How many s, p, d, f and g electrons does U²³⁺ have?

The uranium ion U²³⁺ has 69 electrons and a fixed nucleus, with H = Σᵢ(−½∇ᵢ² − 92/rᵢ) + W (continuum, nonrelativistic, atomic units), where W sums 1/rᵢⱼ over 2346 pairs. Let n count the electrons with orbital angular momentum l. Bound ⟨n⟩ in an exact ground state, of energy E.

Bounds are rounded outwards (lower ones down, upper ones up). The gap and percentages come from the printed numbers.

The Hartree–Fock determinant [Xe] 4f¹⁴ 5d ²D gives E ≤ −25470. So for any number t, a lower bound L on H + tn gives, in the ground state, t⟨n⟩ ≥ L − E ≥ L + 25470. Smearing the 69 electrons to Gaussians of width s lowers their repulsion, and their difference from a screening charge (charges q shaped like exp(−r²/a²)) has a positive Coulomb energy. Dropping that square gives Onsager's inequality W ≥ Σᵢu(rᵢ) − D, with u(r) = maxₛ[Σq erf(r/√(a² + s²))/r − 1/(√(2π)s)] and D = ΣΣqq′/√(π(a² + a′²)). That leaves independent electrons, whose lowest levels we add up. At t = 0, (q, a) = (3.2, 0.021), (12.9, 0.075), (29.8, 0.22), (22.8, 0.48) gives D ≤ 8379.74 (the unrounded sum of self-energies near 195, 885, 1610, 432 and cross terms near 598, 487, 171, 1866, 683, 1452). At a few radii, with one term for each Gaussian and the smeared electron's self-energy last, adding the terms as rounded:

r | best s | u(r) | screened charge 92 − ru
0.01 | 0.012 | 141 + 191 + 153 + 54 − 33 = 506 | 86.9
0.03 | 0.017 | 94 + 180 + 151 + 53 − 23 = 455 | 78.4
0.1 | 0.036 | 32.0 + 117.5 + 141.3 + 52.7 − 11.1 = 332.4 | 58.8
0.3 | 0.084 | 10.7 + 43.0 + 92.2 + 46.8 − 4.7 = 188.0 | 35.6
1 | 0.35 | 3.20 + 12.90 + 29.78 + 22.41 − 1.14 = 67.15 | 24.9

Lower bounds on the filled levels of −½∇² − 92/r + u are 1s² −3742.98, 2s² −671.75, 2p⁶ −652.52, 3s² −186.66, 3p⁶ −176.86, 3d¹⁰ −158.05, 4s² −62.95, 4p⁶ −58.31, 4d¹⁰ −49.52, 4f¹⁴ −37.34, 5s² −27.97, 5p⁶ −25.99, 5d −22.39, so E ≥ −17487.55 − 8379.74 ≥ −25868. That gap, 398 or 1.6% of the upper bound's size, gets divided by t, so t can't be small, while a large t distorts the atom.

The term tn shifts every level of one l by t, so t > 0 bounds the count from below and t < 0 from above. Each time the screening is refitted and the levels are refilled. An l that the determinant leaves empty is only lowered. The table has the best t tried from a round series, and, if that gives information, a smaller and a larger one.

l | t | L | count
s | 100 | −25174 | ≥ 2.9
s | 200 | −24639 | ≥ 4.1
s | 500 | −23439 | ≥ 4.0
s | −20 | −26098 | ≤ 31.4
s | −50 | −26640 | ≤ 23.4
s | −100 | −28173 | ≤ 27.1
p | 70 | −24767 | ≥ 10.0
p | 150 | −23807 | ≥ 11.0
p | 300 | −22786 | ≥ 8.9
p | −20 | −26374 | ≤ 45.2
p | −50 | −27350 | ≤ 37.6
p | −100 | −29643 | ≤ 41.8
d | 70 | −24819 | ≥ 9.3
d | 150 | −24019 | ≥ 9.6
d | 300 | −23846 | ≥ 5.4
d | −20 | −26419 | ≤ 47.5
d | −50 | −27532 | ≤ 41.3
d | −100 | −29905 | ≤ 44.4
f | 3000 | −25551 | ≥ −0.1 (no information)
f | −20 | −26253 | ≤ 39.2
f | −50 | −27053 | ≤ 31.7
f | −100 | −29020 | ≤ 35.5
g | −15 | −25888 | ≤ 27.9
g | −30 | −26041 | ≤ 19.1
g | −70 | −27042 | ≤ 22.5

With the s levels lowered by 50, (q, a) = (4.1, 0.024), (16.5, 0.09), (35.4, 0.28), (11.4, 1.8) gives D ≤ 7340.83 and, per electron, the lower bounds 1s² −3811.68, 2s² −740.46, 2p⁶ −671.04, 3s² −254.91, 3p⁶ −195.11, 3d¹⁰ −176.46, 4s² −128.02, 5s² −88.37, 4p⁶ −73.41, 6s² −72.03, 4d¹⁰ −64.81, 7s² −63.88, 8s² −59.42, 9s² −56.82, 10s² −55.17, 11s² −54.07, 12s² −53.29, 4f⁷ −53.20, so H + tn ≥ −19298.70 − 7340.83 ≥ −26640. Compared with t = 0, the filling has 2 more in 6s, 2 more in 7s, 2 more in 8s, 2 more in 9s, 2 more in 10s, 2 more in 11s and 2 more in 12s, with 7 fewer in 4f, 6 fewer in 5p and 1 fewer in 5d. Hence the s count is ≤ (−26640 + 25470)/(−50) ≤ 23.4.

With the p levels lowered by 50, (q, a) = (4, 0.024), (17, 0.089), (29.2, 0.28), (17.7, 1.1) gives D ≤ 6991.76 and, per electron, the lower bounds 1s² −3770.90, 2p⁶ −729.67, 2s² −699.12, 3p⁶ −253.47, 3s² −213.17, 3d¹⁰ −185.01, 4p⁶ −128.05, 5p⁶ −86.96, 4s² −82.58, 6p⁶ −70.24, 4d¹⁰ −69.66, 7p⁶ −62.52, 4f⁵ −58.82, so H + tn ≥ −20357.80 − 6991.76 ≥ −27350. Compared with t = 0, the filling has 6 more in 6p and 6 more in 7p, with 9 fewer in 4f, 2 fewer in 5s and 1 fewer in 5d. Hence the p count is ≤ (−27350 + 25470)/(−50) ≤ 37.6.

With the f levels lowered by 50, (q, a) = (3.2, 0.021), (11.1, 0.072), (29.4, 0.2), (24.3, 0.62) gives D ≤ 7642.45 and, per electron, the lower bounds 1s² −3759.41, 2s² −687.22, 2p⁶ −668.26, 3s² −199.75, 3p⁶ −190.11, 3d¹⁰ −171.76, 4f¹⁴ −97.89, 4s² −72.96, 5f¹⁴ −71.96, 4p⁶ −68.38, 6f⁵ −63.01, so H + tn ≥ −19409.73 − 7642.45 ≥ −27053. Compared with t = 0, the filling has 14 more in 5f and 5 more in 6f, with 10 fewer in 4d, 2 fewer in 5s, 6 fewer in 5p and 1 fewer in 5d. Hence the f count is ≤ (−27053 + 25470)/(−50) ≤ 31.7.

Taking the best rows, and that each count lies between 0 and 69:

l | determinant | certified
s | 2 + 2 + 2 + 2 + 2 | 4.1 to 23.4
p | 6 + 6 + 6 + 6 | 11.0 to 37.6
d | 10 + 10 + 1 | 9.6 to 41.3
f | 14 | 0.0 to 31.7
g | 0 | 0.0 to 19.1

The lower bounds account for 24.7 of the 69 electrons, or 36%. The table shows a positive mean count for s, p and d, and leaves that open for f and g.